Spectral gap of a quantum graph with ten vertices and 15 wires

The wires are AB, AG, DF, DG of length 1; BC, BE, CE, EI, FI, HI of length 2; AC, BD, CH, FH, GJ of length 3. The Hamiltonian is −d²/dx², with ψ continuous and outgoing slopes that add up to zero at each vertex, so λ₁ = 0. Bound the gap λ₂. Then enclose the next levels.

Bounds are rounded outwards (lower ones down, upper ones up). Percentages and ratios come from the printed bounds.

Cutting GJ disconnects the graph, so rearrangement compares it only with an interval of the same length 31 (Nicaise): λ₂ ≥ π²/961 ≥ 0.0102.

From above, take ψ linear on each wire, with A = 3, B = 1, C = −1, D = 2, E = −2, F = −1, G = 5, H = −4, I = −4, J = 12.

wire | ℓ | ∫ψ′² | ∫ψ | ∫ψ²
AB | 1 | 4 | 2 | 13/3
AC | 3 | 16/3 | 3 | 7
AG | 1 | 4 | 4 | 49/3
BC | 2 | 2 | 0 | 2/3
BD | 3 | 1/3 | 9/2 | 7
BE | 2 | 9/2 | −1 | 2
CE | 2 | 1/2 | −3 | 14/3
CH | 3 | 3 | −15/2 | 21
DF | 1 | 9 | 1/2 | 1
DG | 1 | 9 | 7/2 | 13
EI | 2 | 2 | −6 | 56/3
FH | 3 | 3 | −15/2 | 21
FI | 2 | 9/2 | −5 | 14
GJ | 3 | 49/3 | 51/2 | 229
HI | 2 | 0 | −8 | 32
all | 31 | 135/2 | 5 | 1175/3

With its mean removed, λ₂ ≤ (135/2)/(1175/3 − 5²/31) = 2511/14540 ≤ 0.1727.

On all such functions, ∫ψ′² − 0.15∫ψ² has the diagonal (2.083, 1.933, 1.167, 2.083, 1.2, 1.533, 2.083, 0.7667, 1.2, 0.1833) and the off-diagonals −1.025 for ℓ = 1, −0.55 for ℓ = 2 and −0.4083 for ℓ = 3. Of its pivots 2.08, 1.43, 0.692, 1.90, −0.120, 1.40, 8.17, 0.899, 1.11, 0.051, one is negative, so these functions' gap exceeds 0.15. The rest of a general ψ vanishes at the vertices, adds its energy without a cross term, and costs at least π²/9. By Cauchy–Schwarz, 1/λ₂ ≤ 1/0.15 + 9/π², so λ₂ ≥ 0.1319. Dividing the wires into equal elements, the same two arguments give:

length | nodes | lower | upper | width/upper | time
1 | 26 | 0.1543 | 0.1568 | 1.6% | 2 ms
1/2 | 57 | 0.15465 | 0.15527 | 0.40% | 4 ms
1/4 | 119 | 0.15473 | 0.15490 | 0.11% | 10 ms
1/8 | 243 | 0.154759 | 0.154798 | 0.025% | 60 ms

On a wire of length ℓ, a solution of energy k² is fixed by its end values, which allows an exact count. The number of levels below k² is Σ⌊kℓ/π⌋ plus the number of negative Gaussian pivots of the vertex matrix with diagonal Σ cot kℓ and off-diagonals −1/sin kℓ.

Here every kℓ is below π, so only the pivots count.

k | pivots, A to J | count
0.3934 | 5.23, 3.51, 1.51, 4.66, −1.14, 2.83, 9.57, 2.03, 2.33, 2.3×10⁻⁵ | 1
0.39341 | 5.23, 3.51, 1.51, 4.66, −1.14, 2.83, 9.57, 2.03, 2.33, −4.0×10⁻⁵ | 2

The count alone gives 0.1547635 ≤ λ₂ ≤ 0.1547715, and its lower bound is 15 times the first one.

The same count encloses the next levels, here beside Friedlander's lower bound (nπ/62)² and the levels ((n − 1)π/31)² of an interval, which are no bound in general.

n | Friedlander | interval | lower | upper
3 | 0.0231 | 0.0411 | 0.2325 | 0.2326
4 | 0.0410 | 0.0924 | 0.3926 | 0.3927
5 | 0.0641 | 0.164 | 0.4771 | 0.4772
6 | 0.0924 | 0.257 | 0.7548 | 0.7549
7 | 0.125 | 0.370 | 0.9086 | 0.9088
8 | 0.164 | 0.503 | 0.9862 | 0.9863
9 | 0.207 | 0.657 | 1.180 | 1.181
10 | 0.256 | 0.832 | 1.405 | 1.407
11 | 0.310 | 1.03 | 1.675 | 1.677
12 | 0.369 | 1.24 | 2.155 | 2.156